Closed-walk bounds for the Γ-matrix Kitaev model on a bond-depleted kagome lattice, K = (1, 1, 3)

Spins 3/2, each with five anticommuting Hermitian matrices Γ that square to 1, sit on an infinite kagome lattice with 1/4 of its bonds removed. Its 2D cell has twelve sites (A1 to A3, B1 to B6, C1 to C3), and C2(0,1) is C2 shifted by (0,1) cells. Each cell's 18 bonds form three symmetry classes:
class 1, K₁ = 1: B1–B2, B1–B6, B2–B6, B3–B4, B3–B5, B4–B5 (making triangles)
class 2, K₂ = 1: A1–C1, A1–C3, A2–C1, A2–C2, A3–C2(0,1), A3–C3(0,1) (making hexagons)
class 3, K₃ = 3: A1–B1, A1–B5(−1,0), A2–B2(1,−1), A2–B3, A3–B4, A3–B6 (making three-site paths)
A site uses a different Γ for each of its bonds in H = Σ K ΓᵢΓⱼ. Bound the ground-state energy per site, e, without assuming a flux sector.

Bounds are rounded outwards (lower ones down, upper ones up). Gaps come from the printed bounds.

Kitaev's mapping turns H into free Majorana fermions with conserved bond signs uᵢⱼ = −uⱼᵢ = ±1. For the best signs, e = −⟨|ε|⟩/2, averaged over the eigenvalues ε of Mᵢⱼ = iKuᵢⱼ. Row sums show |ε| ≤ 8. The moments μₙ = ⟨εⁿ⟩ count closed walks, and odd loops cancel against their reverses. Let w₁, w₂, w₃, w₄ be the mean product of iu around these loops, from −1 (π flux) to 1:
w₁: A1–C1–A2–C2–A3(0,−1)–C3, one hexagon a cell
w₂: A1–B1–B6–A3–B4–B3–A2–C1, three octagons a cell
w₃: A1–B1–B2–B6–A3–B4–B5–B3–A2–C1, three decagons a cell
w₄: A1–B1–B6–A3–B4–B3–A2–C2–A3(0,−1)–C3, three decagons a cell
With ΣK² = 20 at A1, 11 at B1 and 2 at C1,
  μ₂ = 11
  μ₄ = 240
  μ₆ = 5554 + w₁
  μ₈ = 132866 + 80w₁ + 324w₂
  μ₁₀ = 3263706 + 4185w₁ + 26730w₂ + 405w₃ + 405w₄

Cauchy–Schwarz gives e ≥ −√μ₂/2 ≥ −1.6584. An even polynomial that touches t = |ε| from above at 1 and 5 uses more:
  1025 + 1191t² − 57t⁴ + t⁶ − 2160t = (t − 1)²(t − 5)²(41 + 12t + t²) ≥ 0.
Averaging gives 2160⟨|ε|⟩ ≤ 6000 + w₁, which is at most 6001, at w₁ = 1. So e ≥ −6001/4320 > −1.3892.

For a trial sector, take u = 1 along each bond as listed, but −1 on B1–B6 and B3–B5, repeated in every cell. Then w₁ = 1, w₂ = −1, w₃ = 1 and w₄ = −1, and this sector has μ₄ = 240 and μ₆ = 5555. Hölder's inequality gives e ≤ −√(μ₂³/μ₄)/2 ≤ −1.1774, and polynomials under |ε| of degree 8, 12, 16, 20 and 60 give −1.2188, −1.2524, −1.2682, −1.2703 and −1.2838. An uncertified band sum is −1.2853.

Any even polynomial above |ε| on [0, 8] bounds e from below once every loop is given its worst flux. A linear program picks one of each degree, and Sturm's theorem checks it. The last two columns describe the uncertified optimum, and like the gap they use the loop relations.
degree | loop types | e ≥ | with loop relations | relative gap to −1.2838 | touches at t | w₁, w₂, w₃, w₄
2 | 0 | −1.6584 | −1.6584 | 29% | 3.3 | –
4 | 0 | −1.5819 | −1.5819 | 23% | 3.0, 8.0 | –
6 | 1 | −1.3815 | −1.3815 | 7.6% | 1.1, 4.8 | 1
8 | 2 | −1.3688 | −1.3688 | 6.6% | 1.0, 4.8, 8.0 | 1, −1
10 | 4 | −1.3323 | −1.3321 | 3.8% | 0.7, 4.1, 5.1 | −1, −1, 1, 1
12 | 5 | −1.3307 | −1.3305 | 3.6% | 0.7, 4.1, 5.1, 8.0 | −1, −1, 1, 1
14 | 10 | −1.3248 | −1.3240 | 3.1% | 0.6, 3.2, 4.4, 5.1 | 1, −1, 1, −1
16 | 26 | −1.3238 | −1.3229 | 3.0% | 0.6, 3.0, 4.3, 5.1, 8.0 | 1, −1, 1, −1
18 | 53 | −1.3152 | −1.3127 | 2.3% | 0.5, 1.7, 4.0, 4.8, 5.2 | −0.74, −0.74, 1, 1
20 | 130 | −1.3136 | −1.3110 | 2.1% | 0.5, 1.6, 4.0, 4.7, 5.2 | −0.74, −0.74, 1, 1
Loops of types 1 and 2 merge into one of type 4, whose sign is their product. That relation requires w₁ − w₂ + w₄ ≤ 1. Without the relations, the optimum at degree 10 has w₁ = 1, w₂ = −1 and w₄ = 1, which makes the left side 3.

The best lower bound is the table's entry for degree 20 with loop relations, from a separate polynomial that isn't printed. So −1.3110 ≤ e ≤ −1.2838. The 0.0272 between the bounds is too wide for this energy argument to fix the sign of w₁, w₂ or w₃. Only w₁, w₂ and w₃ were tested in this way.